Magnetization curves of an Ising model on the square lattice, with J₁, J₂, J₃, J₅ and J₆

The infinite square lattice consists of the integer points (x, y), with metric R² = x² + y². Each site has a spin σ = ±1, and H = Σ J σᵢσⱼ, counting each pair once, with couplings labelled by symmetry class.

class | R² | example | pairs per site
1 | 1 | (0,0) to (1,0) | 2
2 | 2 | (0,0) to (1,1) | 2
3 | 4 | (0,0) to (2,0) | 2
5 | 8 | (0,0) to (2,2) | 2
6 | 9 | (0,0) to (3,0) | 2

Bound the least energy per site E₀ at each magnetization M from 0 to 1, for (J₁, J₂, J₃, J₅, J₆) = (6, 4, −2, 1, 1), (4, 3, −4, −3, 2), (20, 2, 12, −6, 5) and (12, 6, 5, 2, −4).

With spatial averages M = ⟨σ⟩ and C = ⟨σᵢσⱼ⟩, the energy per site is E = 2J₁C₁ + 2J₂C₂ + 2J₃C₃ + 2J₅C₅ + 2J₆C₆. An inequality that holds in every state of a small cluster can be averaged over all the cluster's symmetry images. That makes it a linear constraint on these moments in any configuration, periodic or not. Below, a, b, c, … are the values on a cluster's sites, in order, and brackets give the classes of their pairs. Coexisting domains of two structures attain the chord between their points (M, E). Kanamori's method proves a chord to be E₀ by writing E minus the chord as a sum of nonnegative terms.

For (6, 4, −2, 1, 1), E = 12C₁ + 8C₂ − 4C₃ + 2C₅ + 2C₆. A search of periodic cells suggests these structures, with moments (M, C₁, C₂, C₃, C₅, C₆):
I: σ = −1 only where 3x + y ≡ 0, 1, 2 mod 6 (6-site cell); (0, −1/3, −1/3, 1/3, −1/3, −1); E = −32/3
II: σ = −1 only where 4x + y ≡ 0, 1, 2 mod 8 (8-site cell); (1/4, 0, −1/2, 1/2, 0, −1/2); E = −7
III: σ = −1 only where 2x + y ≡ 0 mod 4 (4-site cell); (1/2, 0, 0, 1/2, 0, 0); E = −2
IV: σ = +1 everywhere; (1, 1, 1, 1, 1, 1); E = 20

On the pair a (0,0), b (3,0) [in class 6], L₁ = ⟨(1−a)(1−b)⟩ = 1 − 2M + C₆ ≥ 0.
On the straight row a (0,0), b (1,0), c (3,0) [ab in class 1; bc in 3; ac in 6], ⟨(a−b+c)²⟩ = 3 − 2C₁ − 2C₃ + 2C₆ ≥ 1, as the sum is odd, so L₂ = 1 − C₁ − C₃ + C₆ ≥ 0.
On (0,0), (2,0), (0,2) [ab, ac in 3; bc in 5], (b+c−a)² ≥ 1 gives L₃ = 1 − 2C₃ + C₅ ≥ 0.
On (0,0), (1,1), (2,2) [ab, bc in 2; ac in 5], (a+b+c)² ≥ 1 gives L₄ = 1 + 2C₂ + C₅ ≥ 0.
On the square a (0,0), b (1,0), c (0,1), d (1,1) [ab, ac, bd, cd in 1; ad, bc in 2], ⟨(a+b+c+d−1)²⟩ = 5 − 8M + 8C₁ + 4C₂ ≥ 1, so L₅ = 1 − 2M + 2C₁ + C₂ ≥ 0.
Chord I–II is exact, as E − ((44/3)M − 32/3) = (2/3)L₁ + (4/3)L₂ + (4/3)L₃ + (2/3)L₄ + (20/3)L₅ ≥ 0.
On (0,0), (1,1) [in class 2], L₆ = ⟨(1−a)(1−b)⟩ = 1 − 2M + C₂ ≥ 0.
Chord II–III is exact, as E − (20M − 12) = 2L₁ + 2L₃ + 6L₅ + 2L₆ ≥ 0.
On (0,0), (1,0) [in class 1], L₇ = ⟨(1−a)(1−b)⟩ = 1 − 2M + C₁ ≥ 0.
Chord III–IV is exact, as E − (44M − 24) = 2L₁ + 2L₃ + 8L₆ + 12L₇ ≥ 0.

So in a field, with energy E − hM, M = 0 for 0 < h < 44/3, M = 1/4 for 44/3 < h < 20, M = 1/2 for 20 < h < 44 and M = 1 for h > 44. A linear program at fixed M also bounds E₀, starting from the range that the one-site moment leaves each term alone (Fréchet's inequalities). The table gives its bound at the M of I, II and III as larger clusters are admitted, and the worst gap there, relative to the 32/3 by which I beats a random arrangement with the same M, which has E = 0.

M | 0 | 1/4 | 1/2 | gap
each term alone (Fréchet) | −28 | −16 | −4 | 163%
plus L on ≤ 3 sites | −24 | −13 | −2 | 125%
plus L on ≤ 4 sites | −32/3 | −7 | −2 | 0

For (4, 3, −4, −3, 2), E = 8C₁ + 6C₂ − 8C₃ − 6C₅ + 4C₆. The candidates are:
V: σ = −1 only where x + y ≡ 0 mod 2 (2-site √2×√2 cell); (0, −1, 1, 1, 1, −1); E = −20
VI: σ = −1 only at (0,0), with periods (2,0), (0,2) (4-site 2×2 cell); (1/2, 0, 0, 1, 1, 0); E = −14
IV: M = 1, E = 4

Chord V–VI is exact, as E − (12M − 20) = 4L₂ + 6L₅ + 4(1 − C₃) + 6(1 − C₅) ≥ 0.
Chord VI–IV is exact, as E − (36M − 32) = 4L₁ + 6L₆ + 8L₇ + 8(1 − C₃) + 6(1 − C₅) ≥ 0.
So M = 0 for 0 < h < 12, M = 1/2 for 12 < h < 36 and M = 1 for h > 36. At M = 0 the linear program's bound, with Fréchet's inequalities always kept, drops from −20 to −24 without L₂ and −32 without L₅. No other single L matters there.

For (20, 2, 12, −6, 5), E = 40C₁ + 4C₂ + 24C₃ − 12C₅ + 10C₆. The candidates are:
VII: σ = −1 only where x − y ≡ 0, 1 mod 4 (4-site cell); (0, 0, 0, −1, 1, 0); E = −36
VIII: σ = −1 only at (0,0), (1,2), (0,3), with periods (2,2), (2,−2) (8-site 2√2×2√2 cell); (1/4, 0, 0, −1/2, 1, 0); E = −24
IX: σ = −1 only where x − y ≡ 0 mod 4 (4-site cell); (1/2, 0, 1/2, 0, 1, 0); E = −10
X: σ = −1 only at (0,0), with periods (2,2), (2,−2) (8-site 2√2×2√2 cell); (3/4, 1/2, 1/2, 1/2, 1, 1/2); E = 27
IV: M = 1, E = 66

On the straight row a (−1,0), b (0,0), c (1,0), d (2,0) [ab, bc, cd in 1; ac, bd in 3; ad in 6], ⟨(a+b+c+d−1)²⟩ = 5 − 8M + 6C₁ + 4C₃ + 2C₆ ≥ 1, so L₈ = 2 − 4M + 3C₁ + 2C₃ + C₆ ≥ 0.
On a (1,2), b (−1,0), c (2,0), d (0,2) [da in 1; ab, cd in 5; bc in 6], one of a = b, b = c, c = d, d ≠ a must fail. Their failure rates obey 2(1 − C₅)/2 + (1 − C₆)/2 + (1 + C₁)/2 ≥ 1, or L₉ = 2 + C₁ − 2C₅ − C₆ ≥ 0.
On a (0,−1), b (−1,0), c (0,0), d (1,0), e (2,0), f (0,1), g (0,2), add these lines, whose means follow the arrows:
  −(e + g) − 2(a + b + c + d + f) → −12M
  3(de + fg) + 2(ac + bc + cd + cf) → 14C₁
  2(ab + ad + bf + df) → 8C₂
  2(af + bd) + ce + cg → 6C₃
  −4eg → −4C₅
  ag + be → 2C₆
  ae + bg − (dg + ef) → 0, in a further class 4, with R² = 5
Over 2⁷ states the least sum is −10, so L₁₀ = 5 − 6M + 7C₁ + 4C₂ + 3C₃ − 2C₅ + C₆ ≥ 0.
Chord VII–VIII is exact, as E − (48M − 36) = (21/2)L₈ + (3/2)L₉ + L₁₀ + 7(1 − C₅) ≥ 0.
On (0,0), (2,0) [in class 3], L₁₁ = ⟨(1−a)(1−b)⟩ = 1 − 2M + C₃ ≥ 0.
On a (0,0), b (1,0), c (2,0), d (−1,1), e (0,1), f (1,1), g (2,1), k (0,2), l (1,2), add:
  −3(a + b + d + e + f + g + k + l) → −24M
  5ek + ab + ae + bc + bf + cg + de + ef + fg + fl + kl → 15C₁
  ad + af + be + bg + dk + el + fk + gl → 8C₂
  ak + bl + df + eg → 4C₃
  −6ck → −6C₅
  dg → C₆
  ag + al + bd + dl − 4ce → 0, in class 4
Over 2⁹ states the least sum is −14, so L₁₂ = 14 − 24M + 15C₁ + 8C₂ + 4C₃ − 6C₅ + C₆ ≥ 0.
Chord VIII–IX is exact, as E − (56M − 38) = (21/2)L₈ + L₉ + L₁₁ + (1/2)L₁₂ + 7(1 − C₅) ≥ 0.
On a (0,−1), b (−1,0), c (0,0), d (1,0), e (2,0), f (−1,1), g (0,1), k (1,1), l (0,2), add:
  −e − 4l − 5(a + b + c + d + f + g + k) → −40M
  ac + bc + bf + cd + cg + de + dk + fg + gk + gl → 10C₁
  ab + ad + bg + cf + ck + dg + fl + kl → 8C₂
  ag + bd + cl + fk → 4C₃
  −5el → −5C₅
  5be + al → 6C₆
  af + ak + bk + df − 4bl → 0, in class 4
Over 2⁹ states the least sum is −21, so L₁₃ = 21 − 40M + 10C₁ + 8C₂ + 4C₃ − 5C₅ + 6C₆ ≥ 0.
Chord IX–X is exact, as E − (148M − 84) = 7L₁ + 35L₇ + 22L₁₁ + (1/2)L₁₃ + (19/2)(1 − C₅) ≥ 0.
Chord X–IV is exact, as E − (156M − 90) = 10L₁ + 4L₆ + 40L₇ + 24L₁₁ + 12(1 − C₅) ≥ 0.
So M = 0 for 0 < h < 48, M = 1/4 for 48 < h < 56, M = 1/2 for 56 < h < 148, M = 3/4 for 148 < h < 156 and M = 1 for h > 156. At M = 0 the linear program's bound drops from −36 to −414/7 without L₈, −426/11 without L₉ and −38 without L₁₀. No other single L matters there.

For (12, 6, 5, 2, −4), E = 24C₁ + 12C₂ + 10C₃ + 4C₅ − 8C₆. The candidates are:
XI: σ = +1 only at (0,0), (2,0), (0,1), (1,2), with periods (3,0), (0,3) (9-site 3×3 cell); (−1/9, −1/3, 1/9, −1/3, 1/9, 1); E = −158/9
XII: σ = −1 only at (0,0), (2,0), (1,1), (1,2), with periods (3,0), (0,3) (9-site 3×3 cell); (1/9, −1/3, 1/9, −1/3, 1/9, 1); E = −158/9
XIII: σ = −1 only where x − y ≡ 0 mod 3 (3-site cell); (1/3, −1/3, 1/3, −1/3, 1/3, 1); E = −14
XIV: σ = −1 only at (0,0), (2,1), with periods (3,0), (0,3) (9-site 3×3 cell); (5/9, 1/9, 1/3, 1/9, 1/3, 1); E = 10/9
XV: σ = −1 only at (0,0), with periods (3,0), (0,3) (9-site 3×3 cell); (7/9, 5/9, 5/9, 5/9, 5/9, 1); E = 178/9
IV: M = 1, E = 42

On (0,0), (1,0), (2,0) [ab, bc in 1; ac in 3], (a+b+c)² ≥ 1 gives L₁₄ = 1 + 2C₁ + C₃ ≥ 0.
On a (−2,0), b (0,0), c (1,0), d (0,1), e (0,2) [bc, bd, de in 1; cd in 2; ab, be in 3; ad, ce in 4; ae in 5; ac in 6], ⟨(a+b−c+d+e)²⟩ = 5 + 2C₁ − 2C₂ + 4C₃ + 2C₅ − 2C₆ ≥ 1, so L₁₅ = 2 + C₁ − C₂ + 2C₃ + C₅ − C₆ ≥ 0.
On a (0,0), b (1,0), c (2,0), d (−1,1), e (0,1), f (1,1), g (2,1), k (0,2), l (1,2), m (2,2), add:
  5(ae + ek) + 4de + ab + bc + bf + cg + ef + fg + fl + gm + kl + lm → 24C₁
  4(ad + dk) + af + be + bg + cf + el + fk + fm + gl → 16C₂
  5ak + ac + bl + cm + km − 3eg → 6C₃
  am + ck → 2C₅
  −4dg → −4C₆
  al + bk + bm + ce + cl + em − 3(ag + gk) → 0, in class 4
Over 2¹⁰ states the least sum is −12, so L₁₆ = 6 + 12C₁ + 8C₂ + 3C₃ + C₅ − 2C₆ ≥ 0.
Chord XI–XII is exact, as E + 158/9 = (2/9)L₁₄ + (20/9)L₁₅ + (16/9)L₁₆ + (20/9)(1 − C₆) ≥ 0.
On a (−1,0), b (0,0), c (1,0), d (2,0), e (0,1), f (1,1), g (2,1), add:
  −(b + c + d + e + f + g) → −6M
  bc + be + cd + cf + dg + ef + fg → 7C₁
  2df + ae + bf + ce + cg → 6C₂
  bd + eg → 2C₃
  −2ad → −2C₆
  bg − af → 0, in class 4
Over 2⁷ states the least sum is −5, so L₁₇ = 5 − 6M + 7C₁ + 6C₂ + 2C₃ − 2C₆ ≥ 0.
On a (−1,0), b (0,0), c (1,0), d (2,0), e (0,1), f (1,1), g (0,2), k (1,2), add:
  −(b + c + e + f + g + k) → −6M
  bc + be + cf + ef + eg + fk + gk → 7C₁
  bf + ce + ek + fg → 4C₂
  bg + ck → 2C₃
  ak + dg → 2C₅
  −2ad → −2C₆
  bk + cg − (ag + dk) → 0, in class 4
Over 2⁸ states the least sum is −5, so L₁₈ = 5 − 6M + 7C₁ + 4C₂ + 2C₃ + 2C₅ − 2C₆ ≥ 0.
Chord XII–XIII is exact, as E − (16M − 58/3) = 2L₁₄ + (4/3)L₁₅ + (4/3)L₁₇ + (4/3)L₁₈ + (4/3)(1 − C₆) ≥ 0.
On a (2,1), b (0,3), c (0,0), d (3,0) [da in 2; ab in 5; bc, cd in 6], one of a = b, b = c, c = d, d ≠ a must fail. Their failure rates obey (1 − C₅)/2 + 2(1 − C₆)/2 + (1 + C₂)/2 ≥ 1, or L₁₉ = 2 + C₂ − C₅ − 2C₆ ≥ 0.
On the sites of L₁₈, add:
  −3(b + c + e + f + g + k) → −18M
  bc + be + cf + ef + eg + fk + gk → 7C₁
  bf + ce + ek + fg → 4C₂
  bg + ck → 2C₃
  ak + dg → 2C₅
  −2ad → −2C₆
  bk + cg − (ag + dk) → 0, in class 4
Over 2⁸ states the least sum is −9, so L₂₀ = 9 − 18M + 7C₁ + 4C₂ + 2C₃ + 2C₅ − 2C₆ ≥ 0.
Chord XIII–XIV is exact, as E − (68M − 110/3) = (16/3)L₇ + (14/3)L₁₁ + (4/3)L₁₉ + (8/3)L₂₀ ≥ 0.
On a (2,1), b (3,0), c (0,0), d (0,3) [ab in 2; da in 5; bc, cd in 6], one of a = b, b = c, c = d, d ≠ a must fail. Their failure rates obey (1 − C₂)/2 + 2(1 − C₆)/2 + (1 + C₅)/2 ≥ 1, or L₂₁ = 2 − C₂ + C₅ − 2C₆ ≥ 0.
On a cluster of 10 sites, optimized weights (not listed), checked on all 2¹⁰ states, give L₂₂ = 29 − 60M + 13C₁ + 16C₂ + 8C₃ + 2C₅ − 4C₆ ≥ 0.
Chord XIV–XV is exact, as E − (84M − 410/9) = (112/9)L₇ + (26/9)L₁₁ + (20/9)L₂₁ + (8/9)L₂₂ ≥ 0.
Chord XV–IV is exact, as E − (100M − 58) = 16L₆ + 24L₇ + 10L₁₁ + 4L₂₁ ≥ 0.
So M = 1/9 for 0 < h < 16, M = 1/3 for 16 < h < 68, M = 5/9 for 68 < h < 84, M = 7/9 for 84 < h < 100 and M = 1 for h > 100.

The searches whose results were kept took 1 s.